Ising model on the checkerboard lattice, with J₁, J₂, J₂′ and h

The infinite checkerboard lattice consists of the integer points (x, y) with x + y odd, with metric R² = x² + y². Only symmetries that also keep the grid of points with x and y both even count. Each site has a spin σ = ±1, and H = Σ J σᵢσⱼ − Σ h σᵢ, counting each pair once, with couplings labelled by symmetry class.

class | R² | example | pairs per site
1 | 2 | (1,0) to (0,1) | 2
2 | 4 | (−1,0) to (1,0) | 1
2′ | 4 | (0,1) to (2,1) | 1

Bound the ground-state energy per site, E₀, for (J₁, J₂, J₂′, h) = (6, −4, 7, 11), (3, 1, 1, 9), (3, −1, 2, 13), (3, 3, −1, 7), (3, 2, 2, 3), (−2, 1, 1, 1) and (3, 1, −1, 1).

With spatial averages M = ⟨σ⟩ and C = ⟨σᵢσⱼ⟩, the energy per site is E = 2J₁C₁ + J₂C₂ + J₂′C₂′ − hM. An inequality that holds in every state of a small cluster can be averaged over all the cluster's symmetry images. That makes it a linear constraint on these moments in any configuration, periodic or not. Below, a, b, c, … are the values on a cluster's sites, in order, and brackets give the classes of their pairs. Each step adds a constraint that the last optimum violates, and minimizes E again. The steps were picked from a wider search, with the final certificate known.

For (6, −4, 7, 11), E = −11M + 12C₁ − 4C₂ + 7C₂′. Term by term, E ≥ −34 at the moments (M, C₁, C₂, C₂′) = (1, −1, 1, −1).
On the pair a (0,1), b (2,1) [in class 2′], L₁ = ⟨(1−a)(1−b)⟩ = 1 − 2M + C₂′ ≥ 0. It was −2 at the last optimum; now linear programming gives E ≥ −23 at (0, −1, 1, −1).
On the right triangle a (1,0), b (0,1), c (2,1) [ab, ac in class 1; bc in 2′], ⟨(a+b+c)²⟩ = 3 + 4C₁ + 2C₂′ ≥ 1, as the sum is odd, so L₂ = 1 + 2C₁ + C₂′ ≥ 0. It was −2; now E ≥ −20 at (1, −1, 1, 1).
On (1,0), (0,1) [in class 1], L₃ = ⟨(1−a)(1−b)⟩ = 1 − 2M + C₁ ≥ 0. It was −2; now E ≥ −14 at (1/3, −1/3, 1, −1/3).
On the square a (1,0), b (0,1), c (2,1), d (1,2) [ab, ac, bd, cd in 1; ad, bc in 2′], ⟨(a+b+c+d−1)²⟩ = 5 − 8M + 8C₁ + 4C₂′ ≥ 1, so L₄ = 1 − 2M + 2C₁ + C₂′ ≥ 0. It was −2/3; now E ≥ −11 at (0, 0, 1, −1).
The certificate is E + 11 = (1/2)L₂ + (11/2)L₄ + 4(1 − C₂) + (1 + C₂′), in which no term is negative. From above, a search of periodic cells suggests σ = −1 only at (1,0), (3,0), (0,1), (0,3), with periods (4,0), (0,4) (8-site 2×2 cell). Per cell 8 of 16, 0 of 8 and 8 of 8 pairs are antiparallel, which matches the optimum, so E₀ = −11.
Relative to the ordering energy (a uniformly random configuration’s energy minus this one’s), 11, the gap went 209%, 109%, 82%, 27%, 0, and dropping one constraint reopens it to 9.1% (L₂) or 27% (L₄). For general couplings the multipliers are (2J₁ − h)/2 on L₂, h/2 on L₄, −J₂ on (1 − C₂) and J₂′ − J₁ on (1 + C₂′). Varying h alone, the proof holds for 0 ≤ h ≤ 12.

For (3, 1, 1, 9), E = −9M + 6C₁ + C₂ + C₂′. With L₁ to L₄, E ≥ −6 at (0, −1, −1, 1).
On (−1,0), (1,0), (0,1) [ac, bc in 1; ab in 2], (a+b+c)² ≥ 1 gives L₅ = 1 + 2C₁ + C₂ ≥ 0. It was −2; now E ≥ −11/2 at (1/2, 0, −1, 0).
On (−1,0), (1,0) [in class 2], L₆ = ⟨(1−a)(1−b)⟩ = 1 − 2M + C₂ ≥ 0. It was −1; now E ≥ −5 at (1/3, −1/3, −1/3, 1/3).
On the square a (0,−1), b (−1,0), c (1,0), d (0,1) [ab, ac, bd, cd in 1; ad, bc in 2], ⟨(a+b+c+d−1)²⟩ = 5 − 8M + 8C₁ + 4C₂ ≥ 1, so L₇ = 1 − 2M + 2C₁ + C₂ ≥ 0. It was −2/3; now E ≥ −9/2 at (1/2, 0, 0, 0).
The certificate is E + 9/2 = (5/2)L₃ + L₄ + (1/4)L₆ + (3/4)L₇. Take σ = −1 only at (0,1), with periods (2,2), (2,−2) (4-site √2×√2 cell). Per cell 4 of 8, 2 of 4 and 2 of 4 pairs are antiparallel, which matches the optimum, so E₀ = −9/2.
Relative to the ordering energy, 9/2, the gap went 33%, 22%, 11%, 0, and dropping one constraint reopens it to 56% (L₃), 11% (L₄) or 11% (L₇). Dropping just L₆ costs nothing. The simpler choice of σ = −1 only where x ≡ 0 mod 2 (2-site cell) has moments (0, −1, 1, 1), so the certificate's nonzero term is L₆ = 2, and it lies (1/4)·2 = 1/2 above the lower bound.

For (3, −1, 2, 13), E = −13M + 6C₁ − C₂ + 2C₂′. With L₁ to L₇, E ≥ −15/2 at (1/2, 0, 1, 0).
The certificate is E + 15/2 = (5/4)L₁ + (9/2)L₃ + (3/4)L₄ + (1 − C₂). Take σ = −1 only where y ≡ 0 mod 4 (4-site cell). Per cell 4 of 8, 0 of 4 and 2 of 4 pairs are antiparallel, which matches the optimum, so E₀ = −15/2.
Relative to the ordering energy, 15/2, dropping one constraint reopens the gap to 33% (L₁), 60% (L₃) or 6.7% (L₄). As M = 1/2 − (1/4)L₁ − (1/2)L₃ + (1/4)L₄, any configuration within ε of E₀ has 1/2 − (1/5)ε ≤ M ≤ 1/2 + (1/3)ε.

For (3, 3, −1, 7), E = −7M + 6C₁ + 3C₂ − C₂′. With L₁ to L₇, E ≥ −9/2 at (1/2, 0, 0, 1).
The certificate is E + 9/2 = (1/2)L₃ + (1/4)L₆ + (11/4)L₇ + (1 − C₂′). Take σ = −1 only where y ≡ 1 mod 4 (4-site cell). Per cell 4 of 8, 2 of 4 and 0 of 4 pairs are antiparallel, which matches the optimum, so E₀ = −9/2.
Relative to the ordering energy, 9/2, dropping one constraint reopens the gap to 11% (L₃), 11% (L₆) or 41% (L₇). For general couplings the multipliers are (h − 2J₂)/2 on L₃, (2J₂ + h − 4J₁)/4 on L₆, (4J₁ + 2J₂ − h)/4 on L₇ and −J₂′ on (1 − C₂′). Varying J₂′ alone, the proof holds for J₂′ ≤ 0. Above 0 the structure is beaten by σ = −1 only at (0,1), with periods (2,2), (2,−2) (4-site √2×√2 cell), with moments (1/2, 0, 0, 0).

For (3, 2, 2, 3), E = −3M + 6C₁ + 2C₂ + 2C₂′. With L₁ to L₇, E ≥ −4 at (0, 0, −1, −1).
The certificate is E + 4 = (1/2)L₂ + (3/2)L₄ + L₅ + (1 + C₂). Take σ = −1 only where x − y ≡ 1 mod 4 (4-site √2×√2 cell). Per cell 4 of 8, 4 of 4 and 4 of 4 pairs are antiparallel, which matches the optimum, so E₀ = −4.
The simpler choice of σ = −1 only where x ≡ 0 mod 2 (2-site cell) has moments (0, −1, 1, 1), so the certificate's nonzero term is 1 + C₂ = 2, and it lies 2 above the lower bound.

For (−2, 1, 1, 1), E = −M − 4C₁ + C₂ + C₂′. With L₁ to L₇, E ≥ −6 at (0, 1, −1, −1).
On the sites of L₅, (a+b−c)² ≥ 1 gives L₈ = 1 − 2C₁ + C₂ ≥ 0. It was −2; now E ≥ −4 at (0, 1, 1, −1).
On the sites of L₂, (b+c−a)² ≥ 1 gives L₉ = 1 − 2C₁ + C₂′ ≥ 0. It was −2; now E ≥ −3 at (1, 1, 1, 1).
The certificate is E + 3 = (1/2)L₁ + L₈ + (1/2)L₉ + (1 − C₁). Take σ = +1 everywhere. Per cell 0 of 4, 0 of 2 and 0 of 2 pairs are antiparallel, which matches the optimum, so E₀ = −3.
Relative to the ordering energy, 3, the gap went 100%, 33%, 0, and dropping one constraint reopens it to 33% (L₈) or 33% (L₉). Dropping just L₁ costs nothing. For general couplings the multipliers are h/2 on L₁, J₂ on L₈, (2J₂′ − h)/2 on L₉ and h − 2J₁ − 2J₂ − 2J₂′ on (1 − C₁). Varying h alone, the proof holds for 0 ≤ h ≤ 2.

For (3, 1, −1, 1), E = −M + 6C₁ + C₂ − C₂′. With L₁ to L₉, E ≥ −6 at (0, −1, 1, 1).
The certificate is E + 6 = (1/2)L₅ + (1/2)L₇ + 4(1 + C₁) + (1 − C₂′). Take σ = −1 only where x ≡ 0 mod 2 (2-site cell). Per cell 4 of 4, 0 of 2 and 0 of 2 pairs are antiparallel, which matches the optimum, so E₀ = −6.
Relative to the ordering energy, 6, dropping one constraint reopens the gap to 17% (L₅). Dropping just L₇ costs nothing. As C₂ = 1 + L₅ − 2(1 + C₁), and C₂ ≤ 1 always, any configuration within ε of E₀ has 1 − (1/2)ε ≤ C₂ ≤ 1.

The searches whose results were kept took 0.4 s.